Stretching zero-point energy of fluoro(vinyl)silane

Consider the 8 bonds of fluoro(vinyl)silane (SMILES C=C[SiH2]F), with the dihedral F–Si–C–C near 115°, leaving out all other motion: 1 is Si–F (1.633 Å, a = 1.76 Å⁻¹); 2 is C–Si (1.862 Å, a = 1.51 Å⁻¹); 3 is C–C (1.341 Å, a = 1.84 Å⁻¹); 4 is Si–H (1.488 Å, a = 1.47 Å⁻¹); 5 is Si–H (1.489 Å, a = 1.47 Å⁻¹); 6 is C–H (1.099 Å, a = 1.93 Å⁻¹); 7 is C–H (1.096 Å, a = 1.93 Å⁻¹); 8 is C–H (1.097 Å, a = 1.92 Å⁻¹). With Δrᵢ a bond's extension and aᵢ its Morse parameter, let xᵢ = aᵢΔrᵢ ∈ ℝ, pᵢ = −i∂/∂xᵢ and yᵢ = 1 − exp(−xᵢ). Wilson's kinetic matrix and B3LYP/def2-SVP force constants, rounded and without couplings under 0.4%, give symmetric matrices g and f. In cm⁻¹, H = p·gp + y·fy, with

p·gp = 4.62p₁² + 4.58p₂² + 9.51p₃² + 37.4(p₄² + p₅²) + 67.5(p₆² + p₇²) + 66.8p₈² − 1.1p₁p₂ − 0.97p₁p₄ − 0.88(p₁p₅ + p₂p₄) − 4.2p₂p₃ − 0.98p₂p₅ − 4p₂p₆ − 4.7p₃p₆ − 5.3p₃p₇ − 5.2p₃p₈ − 0.95p₄p₅ − 4.5p₇p₈,
y·fy = 42800y₁² + 34800y₂² + 71800y₃² + 33800y₄² + 33700y₅² + 36500y₆² + 37200y₇² + 37500y₈² + 2200y₁y₂ + 1300(y₁y₄ + y₃y₇) + 1500y₁y₅ + 2900y₂y₃ + 840y₂y₄ + 1100(y₂y₅ + y₃y₆) + 490y₂y₆ + 1600y₃y₈ + 690y₄y₅.

Bound its lowest eigenvalue E. All claims are about this model, not about experiment.

Bounds, including any figure marked "at least", are rounded outwards (lower ones down, upper ones up); within lower bounds, ε and d·η/2 are rounded up, and the bonds' energies down. The percentages below come from the printed numbers.

Uncoupled, each bond would be a Morse oscillator with energy √(gᵢᵢfᵢᵢ) − gᵢᵢ/4, in all 443.520 + 398.084 + 823.951 + 1114.981 + 1113.316 + 1552.759 + 1567.739 + 1566.019 = 8580.369. Since |2gᵢⱼpᵢpⱼ| ≤ ε(gᵢᵢpᵢ² + gⱼⱼpⱼ²) for ε = |gᵢⱼ|/√(gᵢᵢgⱼⱼ), and likewise for f, paying for the cross terms leaves the shares (0.809, 0.375, 0.379, 0.916, 0.915, 0.793, 0.861, 0.862) of the gᵢᵢ and (0.933, 0.904, 0.93, 0.958, 0.952, 0.982, 0.987, 0.984) of the fᵢᵢ. So E ≥ 385.39 + 232.01 + 489.68 + 1044.66 + 1039.24 + 1371.74 + 1446.24 + 1443.26 = 7452.22, and with one quantum in bond 2 the next level is at least 7913.68.

Completing a square with any vector field F(x) gives p·gp ≥ div F − F·g⁻¹F. Take F = N(y − η) for a matrix N with diagonal d, so that div F = Σdᵢ(1 − yᵢ), and put η = f⁻¹d/2. What remains is a quadratic form, and

E ≥ tr N − d·η/2 whenever f − Nᵀg⁻¹N ⪰ 0.

For N = diag(399.5, 220.2, 549.8, 1100.2, 1099.7, 1443.3, 1486.5, 1486.9) that matrix has the pivots 7560, 22100, 32700, 1210, 1120, 2830, 2740, 1.58, and E ≥ 7786.1 − 63.30. The choice N = √(gf) makes the matrix vanish. Its trace is half the sum of the harmonic frequencies 724.0, 896.3, 1639.6, 2242.5, 2250.1, 3119.8, 3143.8, 3220.0, which before their rounding is at least 8618.05. It has d = (442.85, 383.18, 813.44, 1124.04, 1122.35, 1568.03, 1583.05, 1581.12) and η = (0.00452, 0.00455, 0.00498, 0.0163, 0.0163, 0.0214, 0.0212, 0.0210), whose unrounded values give d·η/2 ≤ 72.34.

From above, take the product of exp(−bᵢ(1 − mᵢ)xᵢ + bᵢyᵢ), with b = (96.25, 87.17, 86.89, 30.06, 30.02, 23.25, 23.48, 23.69) and means ⟨y⟩ = m = (0.00454, 0.00478, 0.00507, 0.0163, 0.0163, 0.0214, 0.0212, 0.021). Its energy is 4254.42 (kinetic) + 4254.61 (variances) + 72.57 (m·fm). Ritz's method multiplies it by polynomials in y. Each distance below is to the best opposite bound, 8545.71 or 8545.83, relative to the anharmonic correction 72.34.

method | bound | distance | time
N diagonal | ≥ 7722.80 | 1140% | 30 ms
N on bonds that meet (32 entries) | ≥ 8539.1 | 9.3% | 60 ms
N full (64 entries) | ≥ 8545.71 | 0.17% | 30 ms
degree 0 (1 function) | ≤ 8581.7 | 50% | 40 ms
degree 2 (45 functions) | ≤ 8547.1 | 1.9% | 60 ms
degree 4 (495 functions) | ≤ 8545.87 | 0.22% | 100 ms
degree 6 (3003 functions) | ≤ 8545.83 | 0.17% | 300 ms

Temple's inequality cannot start, since 7913.68 is 632 below the trial energy. So 8545.71 ≤ E ≤ 8545.83 for fluoro(vinyl)silane, and the uncoupled value is too high by at least 34.

Forcing some entries of N to zero, and maximizing its trace again, shows what the 5 kinds of pair with the largest |NᵢⱼNⱼᵢ| are worth; the loss is the fall in the lower bound. Couplings are relative to the geometric mean of the diagonal, and the correlation of the y's is the Ritz state's.

pairs | bonds | in g | in f | correlation | loss
(2,3) | C–Si, C–C | −0.318 | 0.029 | −0.172 | 170
(3,7) | C–C, C–H | −0.105 | 0.013 | −0.057 | 94
(3,8) | C–C, C–H | −0.103 | 0.015 | −0.057 | 89
(3,6) | C–C, C–H | −0.093 | 0.011 | −0.050 | 87
(2,6) | C–Si, C–H | −0.114 | 0.007 | −0.052 | 83

For other masses, recalculate the full N, and the Ritz value at degree 6 with b and m adapted to the new g. A deuteron on bond 4 makes g₄₄ = 19.34 and 8233.86 ≤ E ≤ 8233.97. A deuteron on bond 5 makes g₅₅ = 19.34 and 8234.30 ≤ E ≤ 8234.41. A deuteron on bond 6 makes g₆₆ = 36.37 and 8131.69 ≤ E ≤ 8131.82. A deuteron on bond 7 makes g₇₇ = 36.37 and 8129.38 ≤ E ≤ 8129.50. A deuteron on bond 8 makes g₈₈ = 35.99 and 8129.78 ≤ E ≤ 8129.90. In this model deuterium therefore prefers bond 7 (C–H), by at least 0.28 cm⁻¹.

Gaps and ratios use the printed bounds unless stated. Intermediate decimals and uncertified values are each rounded from full precision. The final lower bound is that of the full N, kept to eight decimals.